Saturation field of competing exchange on the J₁–J₂ triangular lattice, J = (−1, 0.6)

Spins 1/2 sit on the infinite J₁–J₂ triangular lattice. Its 2D cell has one site (A), and A(1,0) is A shifted by (1,0) cells. Each cell's six bonds form two symmetry classes:
class 1, J₁ = −1: A–A(1,0), A–A(0,1), A–A(1,−1) (first neighbours, making a connected net)
class 2, J₂ = 0.6: A–A(1,1), A–A(2,−1), A–A(1,−2) (second neighbours, making separate nets)
H = Σ J Sᵢ·Sⱼ − h Σ Sᶻᵢ counts each bond once, with ħ = 1. Bound h*, the least h at which the fully polarized state is a ground state.

Bounds are rounded outwards (lower ones down, upper ones up), and a tiny safety margin can shift even round values. Gaps and percentages come from the printed bounds.

Let p₁, p₂ average the singlet projector Π = 1/4 − S·S by class, and n average ν = 1/2 − Sᶻ. A cell's energy exceeds the polarized state's by 3p₁ − 1.8 p₂ + hn. Since 0 ≤ Πᵢⱼ ≤ νᵢ + νⱼ, and the antiferromagnetic couplings sum to 3.6 at A, h* ≤ 3.6.

A magnon is one flipped spin in a Bloch wave.

Each of these optimized states lies below the polarized one for h under its entry, by interval arithmetic.
state | h* ≥
one magnon, with Bloch phases (1°, 71°) per cell | 0.533
five unentangled spins, repeated by (2,−5) (1,0), with n = 0.06 | 0.498
one 15-site cluster, repeated by (3,−3) (1,4), with n = 0.15 | 0.512
one 15-site cluster joined by three 4-site and one 3-site gate, repeated by (3,−3) (1,4), with n = 0.17 | 0.517
A search for compact bound states of two, three or four magnons found none that beats one magnon.

Spread the coefficients of 3p₁ − 1.8 p₂ + hn over a cluster to make an operator W, perhaps with added terms whose weights cancel over equivalent places. If W ≥ 0, then summing its symmetry copies shows that no state lies below the polarized one, so h* ≤ h. Here are six of 50 clusters tried with tuned weights, each the best trade-off of bound and simplicity in its size range, except V, picked as a weaker contrast:
I, a tetrahedron: A, A(1,0), A(0,−1), A(−1,1)
II, a class-1 bond with four of its 16 neighbours: A, A(1,0), A(0,−1), A(1,1), A(−1,1), A(2,−1)
III, a triangle with six of its 19 neighbours: A, A(1,0), A(0,−1), A(1,−1), A(−1,1), A(−1,0), A(0,1), A(2,0), A(0,−2)
IV, a class-2 triangle with nine of its 22 neighbours: A, A(1,1), A(−1,2), A(1,0), A(−1,1), A(0,2), A(0,−1), A(2,1), A(−2,3), A(2,−1), A(−2,1), A(0,3)
V, a class-2 triangle with nine of its 22 neighbours: A, A(1,1), A(−1,2), A(1,0), A(−1,1), A(0,2), A(−1,0), A(2,0), A(1,−1), A(1,2), A(−2,2), A(−1,3)
VI, A with its twelve neighbours: A, A(1,0), A(−1,0), A(0,1), A(0,−1), A(1,−1), A(−1,1), A(1,1), A(−1,−1), A(2,−1), A(−2,1), A(1,−2), A(−1,2)
The table has the best h at which a search by Newton's method certified each, to 0.001, with the number of free weights in brackets.
cluster | sites | equal weights | tuned weights | added pair terms | added three-site terms | gap relative to 0.533 | seconds
I | 4 | 1.601 | 0.978 (1) | none free | none free | 83% | 0.7
II | 6 | 1.283 | 0.924 (3) | 0.916 (7) | 0.902 (12) | 69% | 4
III | 9 | 1.749 | 0.876 (17) | 0.863 (47) | not run | 62% | 11
IV | 12 | 0.986 | 0.826 (3) | 0.803 (9) | not run | 51% | 15
V | 12 | 1.601 | 1.283 (3) | 1.124 (9) | not run | 111% | 22
VI | 13 | 1.626 | 0.785 (6) | 0.769 (16) | not run | 44% | 35

At h = 0.79, number the sites of VI from 1 to 13 and share out these weights evenly:
Π, class 1, total 3: 1.66 over 1–2, 1–3, 1–4, 1–5, 1–6, 1–7; 0.15 over 2–4, 2–6, 3–5, 3–7, 4–7, 5–6; 1.19 over 2–8, 2–10, 3–9, 3–11, 4–8, 4–13, 5–9, 5–12, 6–10, 6–12, 7–11, 7–13
Π, class 2, total −1.8: −0.88 over 1–8, 1–9, 1–10, 1–11, 1–12, 1–13; −0.58 over 2–5, 2–7, 3–4, 3–6, 4–6, 5–7; −0.34 over 8–10, 8–13, 9–11, 9–12, 10–12, 11–13
ν, total 0.79: 0.2 over 1; 0.06 over 2, 3, 4, 5, 6, 7; 0.53 over 8, 9, 10, 11, 12, 13
With 1 to 6 flipped spins, W's lowest levels are 0.00083, 0.00098, 0.0011, 0.0057, 0.026, 0.057, and no other sector of flipped spins goes below the least of them. Interval Cholesky factorization proves W ≥ 0.00083 outside the polarized state, where it vanishes, so h* ≤ 0.79. The table's 0.785 comes from a separate certificate at that h, with the weights tuned to seven decimals.

The best upper bound is the table's entry for VI with added pair terms, whose certificate isn't printed. So 0.533 ≤ h* ≤ 0.769. Cluster VI closes 92% of the distance from 3.6 to 0.533. No state tried beats the single magnon's 0.533, but the bounds leave room for one.